Delsarte–Yudin bounds for 51 particles on the sphere S² with the Riesz repulsion 1/r⁴

N = 51 classical particles lie on the unit sphere in ℝ³, and r is the chord between two. The energy E sums 1/r⁴ over all 1275 pairs, and E₀ is its minimum.

Bounds are rounded outwards (lower ones down, upper ones up). Gaps come from the printed bounds, and shares of the gap are rounded so that they add up.

With t = x·y = 1 − r²/2, a pair has f(t) = 1/(2 − 2t)². The zonal polynomials of S² are P₁ = t, P₂ = (3t² − 1)/2, P₃ = (5t³ − 3t)/2, P₄ = (35t⁴ − 30t² + 3)/8, P₅ = (63t⁵ − 70t³ + 15t)/8, P₆ = (231t⁶ − 315t⁴ + 105t² − 5)/16, … By the addition theorem, each structure factor S_k = 1 + (2/51) Σ_pairs P_k(t) is a sum of squares. For h = Σ c_k P_k,
E = 1300.5 c₀ − 25.5 h(1) + Σ_pairs (f − h) + 25.5 Σ_(k≥1) c_k S_k,
so E₀ ≥ 1300.5 c₀ − 25.5 h(1) if h ≤ f and c₁, c₂, … ≥ 0.

Where should h touch f? The uniform moments are ⟨t^j⟩ = 0, 1/3, 0, 1/5, 0, 1/7, 0, 1/9, 0, … If S₁ to S_m vanished, a particle's 50 partners would have Σ t^j = 51⟨t^j⟩ − 1 = −1, 16, −1, 46/5, −1, 44/7, −1, 14/3, −1, … up to j = m. Rule m, the Gauss or Radau quadrature for these sums, puts w partners at each root t of a polynomial. As f's derivatives are nonnegative, its Hermite interpolant there is an h ≤ f. Each has c_k ≥ 0, and proves E₀ ≥ 25.5 Σ w f. The last column is the rule's own 1 + Σ w P_(m+1)(t), which no real configuration can make negative. The table skips some m, and its entries are calculated from the unrounded t and w.
m | polynomial | t (w) | f(t) | lower bound | S_(m+1)
1 | 50t + 1 | −0.020 (50) | 0.2403 | 306 | −24
2 | (t + 1)(49t − 15) | −1 (12.48), 0.306 (37.52) | 0.06250, 0.5192 | 516 | −26
3 | 47t² + 2t − 15 | −0.587 (24.94), 0.544 (25.06) | 0.09931, 1.203 | 831 | −18
4 | (t + 1)(75t² − 26t − 15) | −1 (5.53), −0.306 (25.54), 0.653 (18.93) | 0.06250, 0.1465, 2.076 | 1106 | −19
5 | 70t³ + 5t² − 40t − 1 | −0.780 (13.81), −0.025 (22.12), 0.734 (14.07) | 0.07888, 0.2380, 3.528 | 1428 | −14
7 | 1225t⁴ + 140t³ − 990t² − 60t + 93 | −0.866 (8.59), −0.361 (16.12), 0.299 (16.18), 0.813 (9.11) | 0.07183, 0.1350, 0.5090, 7.133 | 1938 | −11
9 | 546t⁵ + 105t⁴ − 560t³ − 70t² + 110t + 5 | −0.911 (5.76), −0.560 (11.65), −0.045 (13.91), 0.475 (11.91), 0.848 (6.76) | 0.06849, 0.1028, 0.2291, 0.9068, 10.76 | 2253 | −7.8
11 | 1155t⁶ + 462t⁵ − 1365t⁴ − 420t³ + 385t² + 70t − 15 | −0.940 (3.92), −0.695 (8.31), −0.311 (10.97), 0.135 (11.37), 0.552 (9.53), 0.859 (5.9) | 0.06646, 0.08697, 0.1455, 0.3341, 1.244, 12.60 | 2360.9 | −1.7
12 | (t + 1)(1287t⁶ + 330t⁵ − 1485t⁴ − 300t³ + 405t² + 50t − 15) | −1 (0.69), −0.897 (4.49), −0.648 (8.1), −0.278 (10.51), 0.151 (10.99), 0.556 (9.34), 0.860 (5.86) | 0.06250, 0.06946, 0.09203, 0.1531, 0.3467, 1.270, 12.68 | 2365.0 | 7.1
At m = 13, the rule has a root outside (−1, 1). Rule 12 has S₁₄ = 9.7, S₁₅ = −6.6, S₁₆ = −0.13, S₁₇ = 0.32, S₁₈ = 0.085.

For an explicit h of degree 5, round the nodes to −0.8, −0.8, 0, 0, 0.7, 0.7 (doubled where h is tangent). Calculated unrounded and shown to 4 decimals, f's divided differences are
order 0: 0.0772, 0.0772, 0.25, 0.25, 2.7778, 2.7778
order 1: 0.0857, 0.216, 0.5, 3.6111, 18.5185
order 2: 0.1629, 0.3549, 4.4444, 21.2963
order 3: 0.2401, 2.7263, 24.0741
order 4: 1.6575, 14.2318
order 5: 8.3829
h = 0.0772 + 0.0857(t + 0.8) + 0.1629(t + 0.8)² + 0.2401(t + 0.8)²t + 1.6575(t + 0.8)²t² + 8.3829(t + 0.8)²t²(t − 0.7)
= 0.25 + 0.5t − 2.1477t² − 1.1317t³ + 9.2021t⁴ + 8.3829t⁵
= 1.3745 + 3.4136 P₁ + 3.8265 P₂ + 3.273 P₃ + 2.1033 P₄ + 1.0645 P₅.
Here f − h = (t + 0.8)²t²(t − 0.7)² f⁽⁶⁾(ξ)/720 ≥ 0, h(1) = 15.06 and E₀ ≥ 1403.

Rule 12 violates S₁₅ ≥ 0. Linear programs go further, with h ≤ f proved in interval arithmetic.
degree | k > 12 held at S_k ≈ 0 | nearest shells t (w) with w ≥ 0.01, uncertified | lower bound | next S_k ≤ −0.002 (k ≤ 34) | seconds
15 | 15 | 0.157 (10.78), 0.557 (9.29), 0.86 (5.85) | 2365.7 | S₁₆ = −6.2 | 0.07
16 | 15, 16 | 0.173 (9.96), 0.56 (9.17), 0.86 (5.84) | 2366.8 | S₁₇ = −5.9 | 0.1
17 | 15, 16, 17 | 0.26 (5.23), 0.567 (8.72), 0.86 (5.8) | 2369.8 | S₁₈ = −2.7 | 0.1
18 | 15, 16, 17, 18 | 0.33 (3.54), 0.571 (8.33), 0.86 (5.79) | 2370.7 | S₁₉ = −4.2 | 0.09
34 | 15, 16, 17, 18, 19, 20, 21, 25, 26, 30, 31, 32 | 0.497 (5.52), 0.613 (4.41), 0.861 (5.69) | 2376.9 | – | 0.1

The best of 1000 numerical descents has, numerically, the point group D3, 9 kinds of site and the Delaunay coordinations 5 (×12), 6 (×39), with t from −0.991 to 0.881. Its verified energy gives 2376.9 ≤ E₀ ≤ 2408.8. Relative to the upper bound, the gap is 87% at degree 1, 79% at 2, 66% at 3, 54% at 4, 41% at 5, 20% at 7, 6.5% at 9, 2.0% at 11, 1.8% at 12, 1.8% at 15, 1.7% at 16, 1.6% at 17, 1.6% at 18 and 1.3% at 34.

Of the remaining gap of 31.9, Σ (f − h) supplies 54.8% (all shares are uncertified, and from unrounded values). Here the trial's pairs are assigned to the relaxed optimum's nearest shell in t, for the first 7 of 12:
r | partners, relaxed | partners, trial | share of gap
0.527 | 5.69 | 6 | 47.7%
0.880 | 4.41 | 4.35 | 0.5%
1.003 | 5.52 | 5.18 | 0.3%
1.253 | 2.51 | 2 | 0.1%
1.299 | 4.87 | 6 | under 0.1%
1.403 | 4.48 | 4.24 | under 0.1%
1.584 | 3.71 | 2.82 | under 0.1%
The S_k supply 45.2%, with 15.2% from those that the next table leaves out. Forbidding P_k at degree 34 adds the last column to the relative gap. A 0 means zero within the solvers' tolerance.
k | c_k | relaxed S_k | trial S_k | share of gap | loss
1 | 9.62 | 0 | 0 | 0% | 94%
2 | 13.1 | 0 | 0.00027 | 0.3% | 83%
8 | 4.59 | 0 | 0.014 | 5.1% | 15%
9 | 2.72 | 0 | 0.073 | 15.9% | 9.1%
10 | 1.24 | 0 | 0.0040 | 0.4% | 4.5%
11 | 0.475 | 0 | 0.030 | 1.1% | 1.5%
12 | 0 | 0.86 | 1.7 | 0% | 0
13 | 0 | 8.4 | 7.0 | 0% | 0
14 | 0 | 2.1 | 1.8 | 0% | 0
15 | 0.188 | 0 | 0.040 | 0.6% | 0.33%
16 | 0.200 | 0 | 0.41 | 6.6% | 0.25%

No slack term can exceed the gap, so a ground state has every r ≥ 0.34 (by interval bounds on the last f − h; the trial's least is 0.489) and S₁ ≤ 31.9/(25.5c₁) ≤ 0.14, or |Σx| ≤ 2.7.